Lattice gas on a chain with the infinite-range repulsion 64(1/2)ʳ, altered at short range

Each site of an infinite chain holds at most one classical particle, and every pair at distance r costs V(r) = 64(1/2)ʳ, except that V(1) = 8 and V(2) = 8. Bound the least energy per site, E₀, over all configurations of density θ = 1/3, 3/7, 2/3 or 3/4.

Bounds, including those on the terms of a sum, are rounded outwards (lower ones down, upper ones up) after allowing for numerical error, so even a round value can move by one in the last place. Gaps come from the printed bounds.

Number the particles along the chain. The distance from one to its k-th successor is an integer with mean k/θ. If a potential U is convex, Jensen's inequality says that it costs least when that distance takes only the two nearest integers. Summing over k gives Hubbard's lower bound.

Here V = 8, 8, 8, 4, 2, 1, … is not convex, as its second difference is −4 at r = 3. The greatest convex U below V differs from it in U(2) = 13/2, U(3) = 5 and U(4) = 7/2.

Another bound treats distances below R exactly, by a linear program over the frequencies of R-site windows. The positive tail can be dropped, or kept as a convex potential by extending it linearly inwards. For R = 3 the extension is 16 and 12 at r = 1 and 2, which leaves −8 and −4 for the windows. Hubbard's bound on the convex part is then added to theirs.

At θ = 1/3, k = 1 costs at least U(3) = 5 per particle. Each further step in k adds 3 to the distances, and all those terms add at least 1.1428. The sum, times θ, gives E₀ ≥ 2.0476. The most even pattern, 100 repeated, has E ≤ 3.0477. Repeating 110000 does better, with E ≤ 2.0953. So Hubbard's bound leaves a gap of 2.3% of that energy. The table gives the lower bounds from windows, with their gaps.

R | tail dropped | tail kept
3 | 0 (100%) | −0.9524 (145%)
6 | 1.6666 (20%) | 2.0476 (2.3%)
8 | 2.0833 (0.57%) | 2.0684 (1.3%)
10 | 2.0833 (0.57%) | 2.0944 (0.043%)

So 2.0944 ≤ E₀ ≤ 2.0953.

At θ = 3/7, k = 1 to 3 cost at least (2U(2) + U(3))/3 = 6, (U(4) + 2U(5))/3 = 2.5 and U(7) = 0.5 per particle. Each further 3 in k adds 7 to the distances, and all those terms add at least 0.1299. The sum, times θ, gives E₀ ≥ 3.9128. The most even pattern, 1010100 repeated, has E ≤ 4.8414. Domains that repeat 11000 on 5/21 and 1110001100011000 on 16/21 of the chain do better, with E ≤ 4.1957. So Hubbard's bound leaves a gap of 6.7%.

R | tail dropped | tail kept
3 | 1.1428 (73%) | 0.8413 (80%)
6 | 3.7142 (11%) | 4.0794 (2.8%)
8 | 4.1428 (1.3%) | 4.1806 (0.36%)
10 | 4.1607 (0.83%) | 4.1925 (0.076%)

So 4.1925 ≤ E₀ ≤ 4.1957.

At θ = 2/3, k = 1 to 2 cost at least (U(1) + U(2))/2 = 7.25 and U(3) = 5 per particle. Each further 2 in k adds 3 to the distances, and all those terms add at least 4.321. The sum, times θ, gives E₀ ≥ 11.047. The most even pattern, 110 repeated, has E ≤ 13.715. Repeating 111100 does better, with E ≤ 12.762. So Hubbard's bound leaves a gap of 13%.

R | tail dropped | tail kept
3 | 5.333 (58%) | 9.714 (24%)
6 | 11.666 (8.6%) | 12.714 (0.38%)
8 | 12.583 (1.4%) | 12.735 (0.21%)
10 | 12.708 (0.42%) | 12.761 (0.0078%)

So 12.761 ≤ E₀ ≤ 12.762, which meet to within rounding.

At θ = 3/4, k = 1 to 3 cost at least (2U(1) + U(2))/3 = 7.5, (U(2) + 2U(3))/3 = 5.5 and U(4) = 3.5 per particle. Each further 3 in k adds 4 to the distances, and all those terms add at least 2.755. The sum, times θ, gives E₀ ≥ 14.441. The most even pattern, 1110 repeated, has E ≤ 17.067. Repeating 1111011110111100 does better, with E ≤ 17.015. So Hubbard's bound leaves a gap of 15%.

R | tail dropped | tail kept
3 | 8.000 (53%) | 14.066 (17%)
6 | 15.799 (7.1%) | 16.941 (0.43%)
8 | 16.750 (1.6%) | 17.004 (0.065%)
10 | 16.937 (0.46%) | 17.011 (0.024%)

So 17.011 ≤ E₀ ≤ 17.015.

The linear programs took 0.5 s.